Choosing moments to bound the energy of an octahedron in the attractive Hubbard model

The six sites have one orbital each, and the 12 bonds are 1–2–3–4–5, 1–4, 1–5, 1–6, 2–5, 2–6, 3–5, 3–6 and 4–6. The Hamiltonian is H = −t Σ hᵢⱼ + U Σ nᵢ↑nᵢ↓, where hᵢⱼ = Σσ (c†ᵢσ cⱼσ + h.c.) hops along a bond. Here t = 1 and U = −4, so energies are in units of t.

E₀ is the lowest energy of this finite lattice model with six electrons. Which of 10 families of constraints raise a lower bound on it most cheaply?

Bounds are rounded outwards (lower ones down, upper ones up, after a tiny safety margin that can shift even round values). Unless stated otherwise, gaps and percentages come from the printed numbers.

The one-electron levels are −4, 0 (three times) and 2 (twice), so six free electrons leave an open shell, with four in the three orbitals at 0, at a total of −8.00. With the interaction, the best determinant found gives E₀ ≤ −15.686, and a Lanczos vector of spin 0 over 400 determinants gives E₀ ≤ −16.646. Their difference, 0.960, serves as the correlation energy.

A ground state makes the matrix ⟨A†B⟩ positive semidefinite for A, B in any list of operators, and has ⟨A†(Σnᵢ − 6)⟩ = 0, so the least ⟨H⟩ under these conditions is a lower bound. The first list has 1, cᵢσ, nᵢ, nᵢ↑nᵢ↓, cᵢ↑cᵢ↓, the spins Sᵢ and their adjoints. Averaging over spin rotations and the 48 permutations of the sites that preserve H leaves 14 unknown moments, and the bound is −20.001, which up to rounding is the free value plus U for three pairs. No state has the optimal moments found. They make site 1 empty, single and double with probabilities p₀ = 0.500, p₁ = 0.000 and p₂ = 0.500, for which Cauchy–Schwarz limits √(⟨h₁₂⟩² + ⟨h₁₄⟩² + ⟨h₁₅⟩² + ⟨h₁₆⟩²) to √(8p₁)(√p₀ + √p₂) = 0.00, yet they have √(0.667² + 0.667² + 0.667² + 0.667²) = 1.33.

At site 1 the equations of motion are
  [c₁↑, H] = −c₂↑ − c₄↑ − c₅↑ − c₆↑ − 4n₁↓c₁↑,
  [n₁↓c₁↑, H] = −4n₁↓c₁↑ − (n₁↓c₂↑ − S⁻₁c₂↓ + c†₂↓c₁↑c₁↓) − (n₁↓c₄↑ − S⁻₁c₄↓ + c†₄↓c₁↑c₁↓) − (n₁↓c₅↑ − S⁻₁c₅↓ + c†₅↓c₁↑c₁↓) − (n₁↓c₆↑ − S⁻₁c₆↓ + c†₆↓c₁↑c₁↓).
They suggest some of these 10 candidates, each taken together with adjoints, spin-rotated images and i ↔ j:
- Hubbard operators: nᵢ↓cᵢ↑ on the 6 sites
- bond hops: c†ᵢσ cⱼσ′ on the 12 bonds
- spin-dressed electrons: Sᶻᵢcⱼ↑ + S⁻ᵢcⱼ↓ on the 12 bonds
- charge-dressed electrons: nᵢcⱼ↑ on the 12 bonds
- pair-dressed holes: c†ⱼ↓cᵢ↑cᵢ↓ on the 12 bonds
- electron triples: cᵢ↑cᵢ↓cⱼ↑ on the 12 bonds
- spin-dressed Hubbard operators: Sᶻᵢ(nⱼ↓ − ½)cⱼ↑ + S⁻ᵢ(nⱼ↑ − ½)cⱼ↓ on the 12 bonds
- distant pair dressings: c†ₖ↓cᵢ↑cᵢ↓ on the 3 pairs i, k two bonds apart
- two-site density matrices: ρ ⪰ 0 on the 12 bonds
- three-site density matrices: ρ ⪰ 0 on the 20 connected triples

Each round tries every candidate left. The table gives the share of the remaining gap that it closes, and in brackets the moments that it adds. Of those that close at least 2% and a third of the round's largest share, the best per added moment is kept. A row ends when its family is kept. We stop after six rounds. Figures for sets whose bounds aren't printed use unrounded values.

candidate | round 1 | round 2 | round 3 | round 4 | round 5 | round 6
Hubbard operators | 75% (4)
bond hops | 48% (17) | 0% (16) | 4% (16) | 9% (12) | 22% (9)
spin-dressed electrons | 37% (16) | 10% (16) | 0% (18) | 7% (22) | 14% (24) | 15% (21)
charge-dressed electrons | 0% (16) | 27% (16) | 69% (19)
pair-dressed holes | 0% (15) | 9% (17) | 9% (20) | 39% (18)
electron triples | 0% (17) | 0% (15) | 0% (12) | 0% (7) | 0.1% (0) | 1% (0)
spin-dressed Hubbard operators | 15% (18) | 10% (16) | 4% (19) | 4% (30) | 2% (37) | 4% (34)
distant pair dressings | 0% (3) | 25% (3)
two-site density matrices | 23% (2) | 0% (0) | 1% (0) | 0% (0) | 0% (0) | 0% (0)
three-site density matrices | 56% (66) | 74% (62) | 68% (60) | 18% (47) | 27% (40) | 16% (37)

round | added | moments | largest block | seconds for the kept set | E₀ ≥ | gap/correlation energy
1 | Hubbard operators | 18 | 4 | 0.06 | −17.490 | 88%
2 | distant pair dressings | 21 | 6 | 0.06 | −17.281 | 66%
3 | charge-dressed electrons | 40 | 10 | 0.04 | −16.843 | 21%
4 | pair-dressed holes | 58 | 14 | 0.07 | −16.766 | 13%
5 | bond hops | 67 | 14 | 0.1 | −16.740 | 9.8%
6 | spin-dressed electrons | 88 | 18 | 0.1 | −16.726 | 8.3%

The charge-dressed electrons work together with the Hubbard operators: they raise the bound by under 0.001 in round 1, but by 0.227 in round 2. Once the charge-dressed electrons are in, the gain from three-site density matrices falls from 0.428 to 0.035. Leaving one family out of the final set multiplies its gap by 3.5 (Hubbard operators), 1.62 (distant pair dressings), 5.1 (charge-dressed electrons), 1.91 (pair-dressed holes), 1.29 (bond hops) and 1.18 (spin-dressed electrons).

Here are some uncertified moments of the optima found, beside the symmetry-averaged trial state's. Spin correlations are left out where the energy needn't fix them yet.

moment | round 1 | round 2 | round 6 | trial state
⟨n₁↑n₁↓⟩ | 0.422 | 0.422 | 0.406 | 0.405
⟨h₁₂⟩ | 0.613 | 0.597 | 0.581 | 0.577
⟨S₁·S₂⟩ | – | – | −0.030 | −0.029

The mean occupations per one-electron orbital, each rounded on its own, are:

level | round 1 | round 2 | round 6 | trial state
−4.000 | 1.974 | 1.964 | 1.933 | 1.933
0.000 | 1.253 | 1.230 | 1.230 | 1.220
2.000 | 0.133 | 0.174 | 0.189 | 0.203

With the multipliers checked in interval arithmetic, the families kept give −16.726 ≤ E₀ ≤ −16.646. For other values of U, here is the bracket with the first list and Hubbard operators, and the share of it that one more family closes.

U | −8 | −2 | 1 | 2 | 4 | 8 | 16
E₀ ≤ | −27.046 | −12.027 | −6.745 | −5.653 | −3.992 | −2.449 | −1.407
E₀ ≥ | −28.059 | −12.579 | −7.248 | −6.579 | −5.490 | −4.059 | −2.587
bond hops | 0% | 0% | 0% | 0% | 0% | 2% | 6%
spin-dressed electrons | 12% | 5% | 40% | 39% | 39% | 57% | 79%
charge-dressed electrons | 49% | 18% | 5% | 6% | 8% | 12% | 15%
pair-dressed holes | 16% | 4% | 0.4% | 1% | 1% | 2% | 3%
electron triples | 0% | 0% | 0% | 0% | 0% | 0% | 0%
spin-dressed Hubbard operators | 10% | 7% | 2% | 5% | 10% | 24% | 58%
distant pair dressings | 16% | 29% | 28% | 19% | 9% | 3% | 1%
two-site density matrices | 0% | 0% | 0% | 0% | 0% | 0% | 2%
three-site density matrices | 75% | 75% | 62% | 58% | 56% | 64% | 74%